Two-orbital bosons with pair exchange on the chain of fused hexagons at filling 1

Each site of the infinite chain of fused hexagons (two legs ABAB…, with rungs between the A sites) holds any number of bosons a and b, with n = n_a + n_b. An A site (1/2 of all) has 2 leg bonds and 1 rung bond, and a B site has 2 leg bonds.
H = −Σ_leg K_ij − 2 Σ_rung K_ij + Σ u_i, with K_ij = a_i†a_j + b_i†b_j + h.c. and u = 10n(n − 1) − 2(a†² + b†²)(a² + b²).
Bound e, the lowest energy per site at mean density ⟨n⟩ = 1.

Bounds and percentage ranges are rounded outwards (lower ends down, upper ends up). Gaps and other percentages come from the printed numbers.

Anderson's bound writes H as a sum of overlapping cluster Hamiltonians h, each at least its lowest level. A chemical potential handles the density: replacing u by v = u − 6n shifts e by −6. Each h conserves N = Σ n, so small N can be diagonalized (levels at or near the minimum are rounded down, to certified floors). For the tail of large N, h is bounded by a sum of one-site floors, since ±K_ij ≤ n_i + n_j, and (a†² + b†²)(a² + b²) ≤ n² gives u ≥ −10n + 8n².
A leg bond, from A to B, has h = −K₁₂ + ¼v₁ + ½v₂. For N = 0…3 the lowest levels are 0, −3.5, −5.2604, −4.128. For whole n the floor is 2n² − 5n ≥ 3n − 8 on A and 4n² − 9n ≥ 3n − 8 on B, so h ≥ 3N − 16, which is at least −4 from N = 4 on.
A rung bond has h = −2K₁₂ + ½(v₁ + v₂). For N = 0…3 the lowest levels are 0, −5, −8.0001, −6.701. For whole n the floor is 4n² − 10n ≥ 2n − 8 on each end, so h ≥ 2N − 16, which is at least −8 from N = 4 on.
So e ≥ 6 − 5.2604 + 1/4 × (−8.0001) ≥ −1.261.

For the star of bonds around an A site, let h be 0.98u − 5.31n at the centre, plus the mean of u − 4.9n − 2K over its 2 leg neighbours, plus 0.02u + 0.41n − K for its rung neighbour. For N = 0…7 the lowest levels are 0, −6.025, −9.042, −11.211, −11.26, −10.938, −10.327, −9.359, and none is below −8.122 from there to N = 12. For whole n the floor is 7.84n² − 18.11n ≥ 2.4n − 12.67 on the centre, 4n² − 8.45n ≥ 2.4n − 6.85 on each of 2 tips and 0.16n² − 0.79n ≥ 2.4n − 15.9 on one tip, so h ≥ 2.4N − 42.27, which is at least −11.07 from N = 13 on. The stars add up to H with u replaced by u − 4.9n, so e ≥ 4.9 + 1/2 × (−11.26) ≥ −0.730.

Trial states bound e from above. The best Gutzwiller product of one-site states that was found has probabilities P(0), P(1), … ≈ 0.075, 0.847, 0.077, 0.001, <0.001, … with a condensate amplitude of 0.61 on A, and 0.038, 0.928, 0.034, <0.001, … with a condensate amplitude of 0.43 on B. From its unrounded amplitudes, on-site energy 0.771 and hopping −0.8869 give e ≤ −0.115. Products of clusters of 2 and 1 sites, holding all the rung bonds, give −0.302. A pair gas starts from n = 1 everywhere, each site in its lowest state, with energy 0. Exciting a bond to the normalized first-order correction to its two sites costs Δ = 240/17, with matrix element τ = 1.940 and 3.881 on leg and rung bonds. Let ψ be the square root of a distribution that excites disjoint bonds with weight y² each, y = 0.12 and 0.24. As ψ ≥ 0 and no off-diagonal element of H is positive, other hops can be dropped, and a bond that is excited with probability w adds at most w(Δ − 2τ/y). The monomer–dimer recursion gives w ≥ 0.01310 and 0.05164. With 1 and 1/4 bonds per site that adds at most −0.473, so e ≤ −0.473. Matrix-product states of bond dimension 2, 4, 8 and 12 give −0.288, −0.478, −0.525 and −0.535.

In the table, a cluster's bonds first have equal weights within a class, each with its share of its ends. Then each u, n and bond gets its own weight. The chemical potential is optimized for every entry. Sectors up to the listed N (lower for a row's smaller clusters) are certified one by one, on symmetric states, which hold the lowest level by Perron–Frobenius. Gaps from the reweighted bounds to −0.535 are relative to T = 1.07, the size of the hopping energy in the matrix-product state.
clusters | sites | N ≤ | states in the largest sector | e ≥ (equal) | e ≥ (reweighted) | gap | seconds
bonds | 2, 2 | 18 | 1330 | −1.261 | −1.243 | 66% | 0.6
pairs of adjacent bonds of one class + rung bonds | 3, 3, 2 | 7 | 416 | −1.015 | −0.946 | 38% | 0.3
stars | 4, 3 | 13 | 40188 | −0.805 | −0.730 | 18% | 13

Once averaged over the lattice's symmetries, a state has the same ⟨n⟩, ⟨u⟩ and ⟨K⟩ throughout each class, and reweighting exploits that. The optimum of the equally weighted stars has these uncertified averages (leaving out a cluster whose bonds' best weights are nearly 0, where any missing share lies):
part | averages | its best share of the class's u or K
α: 1 A site of degree 3 | ⟨n⟩ = 1.01, ⟨u⟩ = 1.25 | 0.97
β: 2 B sites of degree 1 | ⟨n⟩ = 0.99, ⟨u⟩ = 0.33 | 0.96
γ: 1 A site of degree 1 | ⟨n⟩ = 1.01, ⟨u⟩ = 0.96 | 0.03
2 leg bonds α–β | ⟨K⟩ = 0.81 | 0.98
1 rung bond α–γ | ⟨K⟩ = 1.34 | 1.00
After reweighting, ⟨u⟩ = 1.09 on A sites, ⟨u⟩ = 0.43 on B sites, ⟨K⟩ = 0.88 on leg bonds and ⟨K⟩ = 1.22 on rung bonds. Leaving the weights of n, of u or of the bonds unoptimized gives −0.769, −0.801 or −0.748. With all weights free, also making equivalent sites agree on every P(n) up to n = 4 gives −0.723. Thus −0.723 ≤ e ≤ −0.535, and the Gutzwiller bound is too high by 39% to 57% of T.

With the hopping scaled by s, using reweighted pairs of adjacent bonds of one class + rung bonds:
s | e ≥ | Gutzwiller e ≤
1/4 | −0.060 | 0.000
1/2 | −0.244 | 0.000
3/4 | −0.545 | 0.000
5/4 | −1.424 | −0.408
3/2 | −1.960 | −0.806
2 | −3.143 | −1.792
As e is concave in s, the true hopping energy at s = 1 is at least (−3.143 + 0.535)/1 = −2.608 and at most (−0.535 + 0.06)/0.75 < −0.633.